Which solvable potential comes closest to a Gaussian shell in five dimensions?

In the continuum in five dimensions, H = −∇² + V(r) (ħ = 1, mass ½), with V(r) = −10e^(−(r − 5)²). With n radial nodes, bound the levels (n = 0, ℓ = 0), (n = 0, ℓ = 1), (n = 1, ℓ = 0) and (n = 1, ℓ = 1) by pointwise comparison with solvable potentials. Errors, in brackets, are relative to the binding energy.

Bounds are rounded outwards (lower ones down, upper ones up). Errors and the gap come from the printed numbers.

Let U be V plus the centrifugal term. If U − W ≥ c everywhere, min–max puts each level above c plus W's level, and U − W ≤ c puts it below. Each c is proved in interval arithmetic, for rounded parameters. Only some of the forms tried are listed. On each side the last is the best, leaving aside any that barely improves on a simpler one. Errors are measured from the middle of the node count's interval.

For n = 0, ℓ = 0, U = −10e^(−(r − 5)²) + 2/r², and a validated node count gives −7.134 < E < −7.133.
- The Coulomb form, W = s(s − 1)/r² − b/r, has the level −b²/(2n + 2s)². With s = 2 and b = 1.58: W = 2/r² − 1.58/r and U − W ≥ −9.685, tightest at r ≈ 5.0. Adding −(1.58/4)² ≈ −0.156 gives E ≥ −9.85 (38%).
- The Morse form, W = α²b²(e^(−2α(r − s)) − 2e^(−α(r − s))), has the level −α²(b − n − ½)² if b > n + ½, on the whole line, which only lowers it. With α = 0.19, s = 4.82 and b = 16.5: W = 9.828225[e^(−0.38(r − 4.82)) − 2e^(−0.19(r − 4.82))] and U − W ≥ −0.104, tightest at r ≈ 0.75, 5.0 and ∞. Adding −(0.19·16)² ≈ −9.242 gives E ≥ −9.35 (31%).
- From below, the search found no gain from moving s away from 2 in the Coulomb form.
- Kratzer, with s = 67.9 and b = 1842: W = 4542.51/r² − 1842/r and U − W ≤ 177.347, tightest at r ≈ 4.6 and 5.8. Adding −(1842/135.8)² ≈ −183.984 gives E ≤ −6.63 (7.1%).
- The pseudoharmonic form, W = s(s − 1)/r² + b²r², has the level b(4n + 2s + 1). With s = 37.6 and b = 1.49: W = 1376.16/r² + 2.2201r² and U − W ≤ −120.371, tightest at r ≈ 4.7 and 5.5. Adding 1.49·76.2 ≈ 113.538 gives E ≤ −6.83 (4.3%).
- The trigonometric Rosen–Morse form, W = s(s − 1)α²/sin²(αr) − bα cot(αr), has the level −b²/(2n + 2s)² + α²(n + s)² inside a wall at π/α. With α = 0.3, s = 32.1 and b = 42.8: W = 89.8479/sin²(0.3r) − 12.84 cot(0.3r) and U − W ≤ −99.144, tightest at r ≈ 4.6 and 5.4. Adding 9.63² − (42.8/64.2)² ≈ 92.292 gives E ≤ −6.85 (4.0%).
The gap is 35%. This is how far the two best curves lie from U:
r | 4 | 4.5 | 5 | 5.5 | 6
probability inside r | 2% | 13% | 50% | 87% | 98%
Morse, below | 6.10 | 2.20 | 0.001 | 2.07 | 5.91
trigonometric Rosen–Morse, above | 2.85 | 0.04 | 0.17 | 0.01 | 2.21

For n = 0, ℓ = 1, U = −10e^(−(r − 5)²) + 6/r², and a validated node count gives −6.970 < E < −6.969.
- Coulomb, with s = 3 and b = 3.55: W = 6/r² − 3.55/r and U − W ≥ −9.291, tightest at r ≈ 5.0. Adding −(3.55/6)² ≈ −0.350 gives E ≥ −9.65 (38%).
- Morse, with α = 0.21, s = 4.91 and b = 14.8: W = 9.659664[e^(−0.42(r − 4.91)) − 2e^(−0.21(r − 4.91))] and U − W ≥ −0.105, tightest at r ≈ 1.0, 5.0 and ∞. Adding −(0.21·14.3)² ≈ −9.018 gives E ≥ −9.13 (31%).
- Kratzer, with s = 72 and b = 2063: W = 5112/r² − 2063/r and U − W ≤ 198.667, tightest at r ≈ 4.6 and 5.7. Adding −(2063/144)² ≈ −205.245 gives E ≤ −6.57 (5.7%).
- Pseudoharmonic, with s = 37.7 and b = 1.49: W = 1383.59/r² + 2.2201r² and U − W ≤ −120.485, tightest at r ≈ 5.5. Adding 1.49·76.4 ≈ 113.836 gives E ≤ −6.64 (4.7%).
- Trigonometric Rosen–Morse, with α = 0.3, s = 32.1 and b = 42.1: W = 89.8479/sin²(0.3r) − 12.63 cot(0.3r) and U − W ≤ −98.996, tightest at r ≈ 4.6 and 5.4. Adding 9.63² − (42.1/64.2)² ≈ 92.307 gives E ≤ −6.68 (4.2%).

For n = 1, ℓ = 0, U = −10e^(−(r − 5)²) + 2/r², and a validated node count gives −2.454 < E < −2.453.
- Morse, with α = 0.21, s = 4.43 and b = 15: W = 9.9225[e^(−0.42(r − 4.43)) − 2e^(−0.21(r − 4.43))] and U − W ≥ −0.129, tightest at r ≈ 0.72, 5.0 and ∞. Adding −(0.21·13.5)² ≈ −8.037 gives E ≥ −8.17 (233%).
- Kratzer, with s = 58.3 and b = 1370: W = 3340.59/r² − 1370/r and U − W ≤ 131.955, tightest at r ≈ 4.4 and 6.0. Adding −(1370/118.6)² ≈ −133.436 gives E ≤ −1.48 (40%).
- Pseudoharmonic, with s = 27 and b = 1.09: W = 702/r² + 1.1881r² and U − W ≤ −65.888, tightest at r ≈ 4.2 and 6.0. Adding 1.09·59 ≈ 64.310 gives E ≤ −1.57 (36%).

For n = 1, ℓ = 1, U = −10e^(−(r − 5)²) + 6/r², and a validated node count gives −2.277 < E < −2.276.
- Morse, with α = 0.24, s = 4.41 and b = 13.1: W = 9.884736[e^(−0.48(r − 4.41)) − 2e^(−0.24(r − 4.41))] and U − W ≥ −0.059, tightest at r ≈ 0.95, 5.0 and ∞. Adding −(0.24·11.6)² ≈ −7.751 gives E ≥ −7.81 (243%).
- Trigonometric Rosen–Morse, with α = 0.29, s = 27 and b = 50.7: W = 59.0382/sin²(0.29r) − 14.703 cot(0.29r) and U − W ≤ −66.509, tightest at r ≈ 4.2 and 5.8. Adding 8.12² − (50.7/56)² ≈ 65.115 gives E ≤ −1.39 (39%).
- The Pöschl–Teller form, W = α²s(s − 1)/sinh²(αr) − α²b(b + 1) sech²(αr), has the level −α²(b − s − 2n)² if b > s + 2n. With α = 0.077, s = 28.9 and b = 216: W = 4.78061199/sinh²(0.077r) − 277.904088 sech²(0.077r) and U − W ≤ 201.731, tightest at r ≈ 4.3 and 6.0. Adding −(0.077·185.1)² ≈ −203.139 gives E ≤ −1.40 (39%).

By these comparisons, the step from (n = 0, ℓ = 1) up to (n = 1, ℓ = 0) is between −1.5 and 7.6, which leaves their order open.